Temple's inequality by Wick ordering in three dimensions

(a) A particle in three dimensions has H = −∇² + V with V = x⁴/10 + x²y²/5 + y⁴/5 + 2y²z² + 2z⁴ + x² + y² + z² (ħ²/2m = 1). E₀ is its lowest energy. Enclose E₀ from the mean and variance of H in a Gaussian.
(b) As in (a), with V = x⁴/10 + x²y²/5 + y⁴ + 2y²z² + 2z⁴ + x² + y² + z².
(c) As in (a), with V = x⁴/10 + x²y²/5 + 2y⁴ + 2y²z² + 2z⁴ + x² + y² + z².

Bounds are rounded outwards (lower ones down, upper ones up), and energy variances are rounded up. Gaps and percentages come from the rounded numbers as printed.

(a) The ground state is unchanged by every reversal of coordinates that keeps V; let E₁ be the next such level. With V₀ = 16x²/9 + 16y²/9 + 25z²/9,
  V − V₀ = (1/10)(x² + y² − 35/9)² + y⁴/10 + 2(z² − 4/9)² + 2y²z² − 103/54
V₀'s first such excited state is the one that grows as x² times its Gaussian, at 4/3 + 4/3 + 5/3 + 8/3 + 8/3 = 29/3, so E₁ ≥ 29/3 − 103/54 > 77/10 = ρ. If E₁ ≥ ρ, then (H − E₀)(H − ρ) ≥ 0, so a state of mean energy η < ρ and variance σ² gives Temple's bounds η − σ²/(ρ − η) ≤ E₀ ≤ η.

If a Gaussian φ² gives x the variance α, the Wick powers :x²: = x² − α, :x³: = x³ − 3αx and :x⁴: = x⁴ − 6αx² + 3α² are orthogonal, with ⟨(:xⁿ:)²⟩ = n!αⁿ. Mixed powers are their products. In them, the constant term of Hφ/φ is η and the rest gives σ².

Take φ = e^(−x²/2 − y² − z²), with variances (1/2, 1/4, 1/4). Then
  Hφ/φ = x⁴/10 + x²y²/5 + y⁴/5 + 2y²z² + 2z⁴ − 3y² − 3z² + 5
    = (1/10):x⁴: + (1/5):x²y²: + (1/5):y⁴: + 2:y²z²: + 2:z⁴: + (7/20):x²: − (21/10):y²: + (1/2):z²: + 331/80
  σ² = (1/10)²(3/2) + (1/5)²(1/16) + (1/5)²(3/32) + 2²(1/64) + 2²(3/32) + (7/20)²(1/2) + (21/10)²(1/8) + (1/2)²(1/8) ≤ 1.11
with 50% of that from :y²:. So η = 331/80 and E₀ ≥ 331/80 − 1.11/(77/10 − 331/80) = 29077/7600 > 3.825.

Take φ = e^(−9x²/16 − 3y²/4 − 9z²/8), with variances (4/9, 1/3, 2/9). Then
  Hφ/φ = x⁴/10 + x²y²/5 + y⁴/5 + 2y²z² + 2z⁴ − 17x²/64 − 5y²/4 − 65z²/16 + 39/8
    = (1/10):x⁴: + (1/5):x²y²: + (1/5):y⁴: + 2:y²z²: + 2:z⁴: + (13/192):x²: − (19/60):y²: − (35/48):z²: + 323/80
  σ² = (1/10)²(2048/2187) + (1/5)²(64/729) + (1/5)²(8/27) + 2²(16/729) + 2²(128/2187) + (13/192)²(32/81) + (19/60)²(2/9) + (35/48)²(8/81) ≤ 0.424
with 55% of that from :z⁴:. So η = 323/80 and E₀ ≥ 323/80 − 0.424/(77/10 − 323/80) > 3.921.

So 3.921 ≤ E₀ ≤ 4.038, a gap of 2.9% of the zero-point energy. Numerically (uncertified) E₀ ≈ 4.0077. On the same scale the lower bounds 3.825 and 3.921 miss it by 4.6% and 2.2%, and the upper bounds 4.138 and 4.038 by 3.3% and 0.76%.

(b) With V₀ = 16x²/9 + 25y²/9 + 25z²/9,
  V − V₀ = (1/10)(x² + y² − 35/9)² + (9/10)(y² + 10z²/9 − 5/9)² + (8/9)(z² − 3/8)² − 1241/648
V₀'s first such excited state is the one that grows as x² times its Gaussian, at 4/3 + 5/3 + 5/3 + 8/3 + 8/3 = 10, so E₁ ≥ 10 − 1241/648 > 8 = ρ.

Take φ = e^(−x²/2 − y² − z²), with variances (1/2, 1/4, 1/4). Then
  Hφ/φ = x⁴/10 + x²y²/5 + y⁴ + 2y²z² + 2z⁴ − 3y² − 3z² + 5
    = (1/10):x⁴: + (1/5):x²y²: + :y⁴: + 2:y²z²: + 2:z⁴: + (7/20):x²: − (9/10):y²: + (1/2):z²: + 343/80
  σ² = (1/10)²(3/2) + (1/5)²(1/16) + (3/32) + 2²(1/64) + 2²(3/32) + (7/20)²(1/2) + (9/10)²(1/8) + (1/2)²(1/8) ≤ 0.743
with 50% of that from :z⁴:. So η = 343/80 and E₀ ≥ 343/80 − 0.743/(8 − 343/80) > 4.087.

Take φ = e^(−9x²/16 − 15y²/16 − 9z²/8), with variances (4/9, 4/15, 2/9). Then
  Hφ/φ = x⁴/10 + x²y²/5 + y⁴ + 2y²z² + 2z⁴ − 17x²/64 − 161y²/64 − 65z²/16 + 21/4
    = (1/10):x⁴: + (1/5):x²y²: + :y⁴: + 2:y²z²: + 2:z⁴: + (87/1600):x²: − (367/960):y²: − (69/80):z²: + 1537/360
  σ² = (1/10)²(2048/2187) + (1/5)²(1024/18225) + (2048/16875) + 2²(256/18225) + 2²(128/2187) + (87/1600)²(32/81) + (367/960)²(32/225) + (69/80)²(8/81) ≤ 0.519
with 45% of that from :z⁴:. So η = 1537/360 and E₀ ≥ 1537/360 − 0.519/(8 − 1537/360) > 4.130.

So 4.130 ≤ E₀ ≤ 4.270, a gap of 3.3% of the zero-point energy. Numerically (uncertified) E₀ ≈ 4.2342. On the same scale the lower bounds 4.087 and 4.130 miss it by 3.5% and 2.5%, and the upper bounds 4.288 and 4.270 by 1.3% and 0.85%.

(c) With V₀ = 16x²/9 + 4y² + 25z²/9,
  V − V₀ = (1/10)(x² + y² − 35/9)² + (19/10)(y² + 10z²/19 − 100/171)² + (28/19)(z² − 13/63)² − 841/378
V₀'s first such excited state is the one that grows as x² times its Gaussian, at 4/3 + 2 + 5/3 + 8/3 + 8/3 = 31/3, so E₁ ≥ 31/3 − 841/378 > 81/10 = ρ.

Take φ = e^(−x²/2 − y² − z²), with variances (1/2, 1/4, 1/4). Then
  Hφ/φ = x⁴/10 + x²y²/5 + 2y⁴ + 2y²z² + 2z⁴ − 3y² − 3z² + 5
    = (1/10):x⁴: + (1/5):x²y²: + 2:y⁴: + 2:y²z²: + 2:z⁴: + (7/20):x²: + (3/5):y²: + (1/2):z²: + 179/40
  σ² = (1/10)²(3/2) + (1/5)²(1/16) + 2²(3/32) + 2²(1/64) + 2²(3/32) + (7/20)²(1/2) + (3/5)²(1/8) + (1/2)²(1/8) ≤ 0.968
with 39% of that from :y⁴:. So η = 179/40 and E₀ ≥ 179/40 − 0.968/(81/10 − 179/40) > 4.207.

Take φ = e^(−x²/2 − 9y²/8 − 9z²/8), with variances (1/2, 2/9, 2/9). Then
  Hφ/φ = x⁴/10 + x²y²/5 + 2y⁴ + 2y²z² + 2z⁴ − 65y²/16 − 65z²/16 + 11/2
    = (1/10):x⁴: + (1/5):x²y²: + 2:y⁴: + 2:y²z²: + 2:z⁴: + (31/90):x²: − (613/720):y²: − (137/144):z²: + 2905/648
  σ² = (1/10)²(3/2) + (1/5)²(4/81) + 2²(128/2187) + 2²(64/6561) + 2²(128/2187) + (31/90)²(1/2) + (613/720)²(8/81) + (137/144)²(8/81) ≤ 0.745
with 31% of that from :y⁴:. So η = 2905/648 and E₀ ≥ 2905/648 − 0.745/(81/10 − 2905/648) > 4.277.

So 4.277 ≤ E₀ ≤ 4.475, a gap of 4.5% of the zero-point energy. Numerically (uncertified) E₀ ≈ 4.4254. On the same scale the lower bounds 4.207 and 4.277 miss it by 4.9% and 3.4%, and the upper bounds 4.475 and 4.484 by 1.1% and 1.3%.